⁴⁹Cr in the f7/2–p3/2 shell model with a surface delta force, spin 5/2

⁴⁹Cr is modelled as four protons and five neutrons outside an inert ⁴⁰Ca core, in the finite basis of the orbits 0f7/2 and 1p3/2 at ε = 0 and 2.1 MeV. They interact only through the surface delta force −4πA δ(Ω₁₂), with all radial integrals set to 1 and A = 0.4 MeV for pairs of isospin 0 and 0.5 MeV for isospin 1. Bound E, the lowest of the 2,995 levels with spin I = 5/2.

Bounds are rounded outwards (lower ones down, upper ones up). Gaps come from the printed numbers, and each set of other percentages is rounded to sum to 100%, counting any unlisted rest.

Diagonal elements of the interaction V, in MeV:
f7/2–f7/2, J = 0…7: −2.00, −0.84, −0.48, −0.39, −0.23, −0.38, −0.12, −0.65
f7/2–p3/2, J = 2…5: −0.55, −0.61, −0.05, −1.07 (T = 0) and −1.03, 0, −0.32, 0 (T = 1)
p3/2–p3/2, J = 0…3: −1.00, −0.48, −0.20, −0.48
Between J = 0 pairs in f7/2, p3/2, V ≈ [−2.00, −1.41; −1.41, −1.00].

Average over all determinants of protons (f7/2)⁴, neutrons (f7/2)⁵. Pair counts times means of the unrounded V, isospin 0 then 1, are 11.25·(−0.533) + 24.75·(−0.286) for f7/2–f7/2. With Σε = 0, this centroid, taken without regard to spin, is −13.07.

H is the sum over 36 pairs of V + (ε₁ + ε₂)/8, whose lowest eigenvalues, with their (J, T), are at least −2.845 (0, 1), −1.500 (2, 1), −1.253 (5, 0) and −1.215 (3, 0). So E ≥ 36·(−2.845) ≥ −102.42. By Sasaki's bound one pair state holds at most (9 − 1)/2 = 4 pairs, so filling the multiplets gives E ≥ 12·(−2.845) + 24·(−1.500) ≥ −70.14.

Minimizing ⟨H⟩ over two-body density matrices that obey necessary conditions gives a lower bound. Coupled to good angular momentum, the matrix has 30 entries, with ⟨I²⟩ = 35/4 (which fixes the spin only on average) and ⟨T²⟩ ≥ 3/4. D, Q and G require ⟨O†O⟩ ≥ 0 for O = aa, a†a† and a†a, and T1 and T2 require ⟨O†O + OO†⟩ ≥ 0 for a†a†a† and a†a†a, in blocks labelled by the rank and isospin of O. Where a row's optimum clearly violates a block not yet imposed, one is named.
conditions | blocks, largest size | E ≥ | gap | violated eigenvalue | time
D | 12, 3 | −65.33 | 568% | G(1, 0): −2.5 | 10 ms
DQ | 24, 3 | −65.33 | 568% | G(1, 0): −2.5 | 20 ms
DG | 28, 4 | −27.64 | 86% | T2(5/2, 1/2): −0.21 | 30 ms
DQG | 40, 4 | −27.64 | 86% | T2(5/2, 1/2): −0.21 | 30 ms
+T1 | 58, 12 | −26.84 | 76% | T2(9/2, 1/2): −0.15 | 60 ms
+T2 | 79, 34 | −23.45 | 33% | – | 0.2 s
From above, diagonalization (27,709 states, 1 s) gives −20.89. So −23.45 ≤ E ≤ −20.89 MeV, with the lower bound from the +T2 row, whose own certificate isn't printed. Gaps to that upper bound are shares of 7.82 MeV, the trial state's gain below the centroid.

In the trial state, the DQG certificate's squares make up its gap of 6.75 MeV (G 85%, D 15%). Of its 16 G blocks, these matter most. Listed, from unrounded values, are the lowest eigenvalue at the DQ optimum, the MeV lost if the block is dropped, its squares' value in the trial state, and the main transitions in its leading square.
block | eigenvalue | loss | value | transitions
(3, 0) | −2.55 | 2.0 | 0.89 | 44% f7/2→f7/2, 34% p3/2→f7/2, 11% p3/2→p3/2
(5, 0) | −1.57 | 1.4 | 0.71 | 54% p3/2→f7/2, 26% f7/2→p3/2, 20% f7/2→f7/2
(3, 1) | −0.61 | 0.78 | 1.11 | 33% p3/2→p3/2, 29% p3/2→f7/2, 29% f7/2→f7/2
(2, 1) | −0.27 | 0.18 | 0.62 | 54% p3/2→f7/2, 25% f7/2→f7/2, 19% p3/2→p3/2
(5, 1) | −0.27 | 0.16 | 1.30 | 51% p3/2→f7/2, 30% f7/2→f7/2, 19% f7/2→p3/2
(1, 1) | −1.19 | 0.14 | 0.56 | 70% f7/2→f7/2, 30% p3/2→p3/2
(2, 0) | −1.57 | 0.13 | 0.25 | 67% p3/2→f7/2, 29% f7/2→p3/2
(1, 0) | −2.55 | 0.13 | 0.21 | 60% p3/2→p3/2, 40% f7/2→f7/2

The orbits' occupations (uncertified), and the number of pairs in the fullest J = 0 isotriplet:
optimum | f7/2 | p3/2 | pairs
DQ | 6.09 | 2.91 | 21.99
DQG | 7.06 | 1.94 | 3.71
+T1 | 7.13 | 1.87 | 3.58
+T2 | 7.72 | 1.28 | 2.56
diagonalization | 7.64 | 1.36 | 1.70

With ⟨H⟩ ≤ −20.89 added, the last rung proves that the lowest state has, on average, 5.98 to 8.86 nucleons in f7/2 and 0.14 to 3.02 in p3/2. So f7/2 holds at least 0.14 fewer than the 9 of simple filling.